Ground-state phase diagram of the Ising model on the ruby lattice

The infinite ruby lattice has sites (−1,−1), (2,−1), (1,1), (3,1), (−1,2), (1,3), repeated with periods (5,0) and (0,5), with metric R² = x² + xy + y². Each site has a spin σ = ±1, and H = Σ J σᵢσⱼ − Σ h σᵢ, counting each pair once, with couplings labelled by symmetry class.

class | R² | example | pairs per site
1 | 3 | (2,−1) to (1,1) | 1
2 | 4 | (1,1) to (3,1) | 1
5 | 12 | (−1,−1) to (1,1) | 1/2

Bound the ground-state energy per site, E₀, for all real J₁, J₂, J₅ and h.

With spatial averages M = ⟨σ⟩ and C = ⟨σᵢσⱼ⟩, the energy per site is E = −hM + J₁C₁ + J₂C₂ + (1/2)J₅C₅. An inequality that holds in every state of a small cluster can be averaged over all the cluster's symmetry images. That makes it a linear constraint on these moments in any configuration, periodic or not. Below, a, b, c, … are the values on a cluster's sites, in order, and brackets give the classes of their pairs. A star marks the image under reversal of all spins.

On the pair a (−1,−1), b (1,1) [in class 5], L₁ = ⟨(1−a)(1−b)⟩ = 1 − 2M + C₅ ≥ 0.
On (1,1), (3,1) [in class 2], L₂ = ⟨(1−a)(1−b)⟩ = 1 − 2M + C₂ ≥ 0.
On (2,−1), (1,1) [in class 1], L₃ = ⟨(1−a)(1−b)⟩ = 1 − 2M + C₁ ≥ 0.
On the equilateral triangle a (1,1), b (3,1), c (1,3) [all pairs in class 2], ⟨(a+b+c)²⟩ = 3 + 6C₂ ≥ 1, as the sum is odd, so L₄ = 1 + 3C₂ ≥ 0.
On a (2,−1), b (1,1), c (−1,2), d (−2,1) [ab, bc, cd in class 1; da in 5], one of a = b, b = c, c = d, d ≠ a must fail. Their failure rates obey 3(1 − C₁)/2 + (1 + C₅)/2 ≥ 1, or L₅ = 2 − 3C₁ + C₅ ≥ 0.
On a (2,−1), b (−2,1), c (−1,2), d (1,1) [bc, cd, da in 1; ab in 5], one of a = b, b ≠ c, c ≠ d, d ≠ a must fail. Their failure rates obey (1 − C₅)/2 + 3(1 + C₁)/2 ≥ 1, or L₆ = 2 + 3C₁ − C₅ ≥ 0.
On a (1,−2), b (6,−2), c (2,−1), d (4,−1), e (1,1), f (3,1), g (−1,2), k (4,2), l (−1,4), m (2,4), add these lines, whose means follow the arrows:
  −(c + d + e + f) − 2(g + k) → −8M
  3(eg + fk) + 2(ac + bd) + ce + df → 12C₁
  −2(cd + ef + gl + km) → −8C₂
  −3(ag + bk) → −6C₅
  2lm − (ae + bf) → 0, in a further class 4, with R² = 9
Over 2¹⁰ states the least sum is −18, so L₇ = 9 − 4M + 6C₁ − 4C₂ − 3C₅ ≥ 0.
On a (1,−2), b (6,−2), c (2,−1), d (4,−1), e (−2,1), f (1,1), g (3,1), k (6,1), l (−1,2), m (4,2), o (1,3), p (−1,4), r (2,4), s (−2,6), t (1,6), add:
  −3(a + b + c + d + e + k + l + m + p + r + s + t) − 4(f + g + o) → −48M
  12(ac + bd + el + km + ps + rt) + 3(cf + dg + fl + gm + op + or) → 90C₁
  −4(fg + fo + go) − 18(cd + lp + mr) → −66C₂
  −6(al + bm + ce + dk + pt + rs) → −36C₅
  3(af + bg + ef + gk + os + ot) − 6(ae + bk + st) → 0, in class 4
  6(ab + es + kt) − 6(cr + dp + lm) → 0, in a further class 8′, with R² = 25
Over 2¹⁵ states the least sum is −132, so L₈ = 22 − 8M + 15C₁ − 11C₂ − 6C₅ ≥ 0.

These and their starred images, with the obvious 1 − C₂ ≥ 0 and 1 − C₅ ≥ 0, enclose a polytope with 25 vertices, listed here up to reversal. As E is linear, its least value at a vertex bounds E₀ from below.

vertex | k with Lₖ = 0 | M | C₁ | C₂ | C₅ | E
I | 1, 2, 3, 5 | 1 | 1 | 1 | 1 | (2J₁ + 2J₂ + J₅ − 2h)/2
II | 2, 3, 4, 6 | 1/3 | −1/3 | −1/3 | 1 | (3J₅ − 2J₁ − 2J₂ − 2h)/6
III | 1, 1*, 4, 5 | 0 | 1/3 | −1/3 | −1 | (2J₁ − 2J₂ − 3J₅)/6
IV | 1, 1*, 3, 3*, 6 | 0 | −1 | 1 | −1 | (2J₂ − 2J₁ − J₅)/2
V | 1, 2, 3, 4 | 1/3 | −1/3 | −1/3 | −1/3 | (−2J₁ − 2J₂ − J₅ − 2h)/6
VI | 1, 1*, 5 | 0 | 1/3 | 1 | −1 | (2J₁ + 6J₂ − 3J₅)/6
VII | 6, 7, 7*, 8, 8* | 0 | −1/3 | 1 | 1 | (6J₂ + 3J₅ − 2J₁)/6
VIII | 1, 1*, 3, 3*, 4, 6 | 0 | −1 | −1/3 | −1 | (−6J₁ − 2J₂ − 3J₅)/6
IX | 2, 4, 5 | 1/3 | 1 | −1/3 | 1 | (6J₁ − 2J₂ + 3J₅ − 2h)/6
X | 1, 2, 4, 5 | 1/3 | 5/9 | −1/3 | −1/3 | (10J₁ − 6J₂ − 3J₅ − 6h)/18
XI | 3, 7 | 1/2 | 0 | 1 | 1 | (2J₂ + J₅ − h)/2
XII | 3, 6, 7 | 1/3 | −1/3 | 2/3 | 1 | (4J₂ + 3J₅ − 2J₁ − 2h)/6
XIII | 3, 7, 8 | 1/3 | −1/3 | 1 | 5/9 | (18J₂ + 5J₅ − 6J₁ − 6h)/18
XIV | 3, 6, 7, 8 | 7/27 | −13/27 | 23/27 | 5/9 | (46J₂ + 15J₅ − 26J₁ − 14h)/54
XV | 3, 6, 8 | 1/7 | −5/7 | 1 | −1/7 | (14J₂ − 10J₁ − J₅ − 2h)/14

Periodic structures realize these:
I: σ = +1 everywhere.
II: σ = −1 only where x ≡ 2, 3 mod 5 (6-site cell).
III: σ = −1 only where x ≡ 3, 4 mod 5 (6-site cell).
IV: σ = −1 only where x ≡ 1, 3 mod 5 (6-site cell).
V: σ = −1 only at (−1,−1), (−1,2), (1,3), (3,6), with periods (5,0), (−5,10) (12-site cell).
VI: σ = −1 only where y ≡ 1, 2, 3, 4 mod 10 (12-site cell).
VII: σ = −1 only where y ≡ 0 mod 2 (12-site cell).
VIII: σ = −1 only where y ≡ 1, 4, 7, 8 mod 10 (12-site cell).
IX: σ = −1 only where x − y ≡ 0 mod 3 (18-site cell).
X: σ = −1 only where 3x + 5y ≡ 1, 2, 8, 9 mod 15 (18-site cell).
XI: σ = −1 only at (−1,−3), (−3,−1), (−1,−1), (1,1), (3,1), (1,3), with periods (10,0), (0,10) (24-site cell).
XII: σ = −1 only at (−1,−3), (−3,−1), (−1,−1), (1,1), (3,1), (1,3), (−3,4), (3,6), with periods (10,0), (0,10) (24-site cell).
XIII: σ = −1 only at (−3,−6), (−1,−6), (2,−6), (4,−6), (6,−4), (8,−4), (−1,−3), (6,−2), (−3,−1), (−1,−1), (1,1), (3,1), (6,1), (8,1), (1,3), (6,3), (−1,7), (4,7), with periods (15,0), (0,15) (54-site cell).
XIV: σ = −1 only at (−3,−6), (−1,−6), (2,−6), (4,−6), (6,−4), (8,−4), (−1,−3), (6,−2), (−3,−1), (−1,−1), (1,1), (3,1), (6,1), (8,1), (−4,3), (1,3), (6,3), (−6,7), (−1,7), (4,7), with periods (15,0), (0,15) (54-site cell).

No structure was found for XV, so the bounds do not meet everywhere. At h = 2, J₁ = 2, J₂ = −1, J₅ = −1, for example, XV and XIII give −37/14 ≤ E₀ ≤ −47/18, a gap of 0.62% of the range of the realized vertices' energies (starred ones included), −47/18 to 5/2. A realized vertex is a ground state wherever no adjacent vertex (in brackets) is lower, for example:
XII: J₂ ≤ 0 (II), J₂ + h ≥ 0 (VII), 2J₁ + 2J₂ ≥ h (XI), 5J₂ + 2h ≥ 4J₁ + 6J₅ (XIV).
XIII: 2J₅ + 3h ≥ 0 (VII), 6J₁ + 4J₅ ≥ 3h (XI), h ≥ 2J₁ + 2J₂ (XIV), 6h ≥ 12J₁ + 11J₅ (XV).
XIV: 4J₁ + 4J₂ + 6J₅ + 7h ≥ 0 (VII), 4J₁ + 6J₅ ≥ 5J₂ + 2h (XII), 2J₁ + 2J₂ ≥ h (XIII), 14J₂ + 11h ≥ 22J₁ + 33J₅ (XV).

The last table starts from the box in which each moment has its own range, and admits the Lₖ by cluster size. It counts the region's vertices and those that a structure realizes. The searches whose results were kept took 0.4 s.

inequalities | vertices | realized | relative volume
none | 16 | 2 | 6.29
up to 2 sites | 9 | 3 | 1.57
up to 3 sites | 16 | 10 | 1.29
up to 4 sites | 16 | 14 | 1.001
up to 10 sites | 21 | 19 | 1.0001
up to 15 sites | 25 | 23 | 1.0000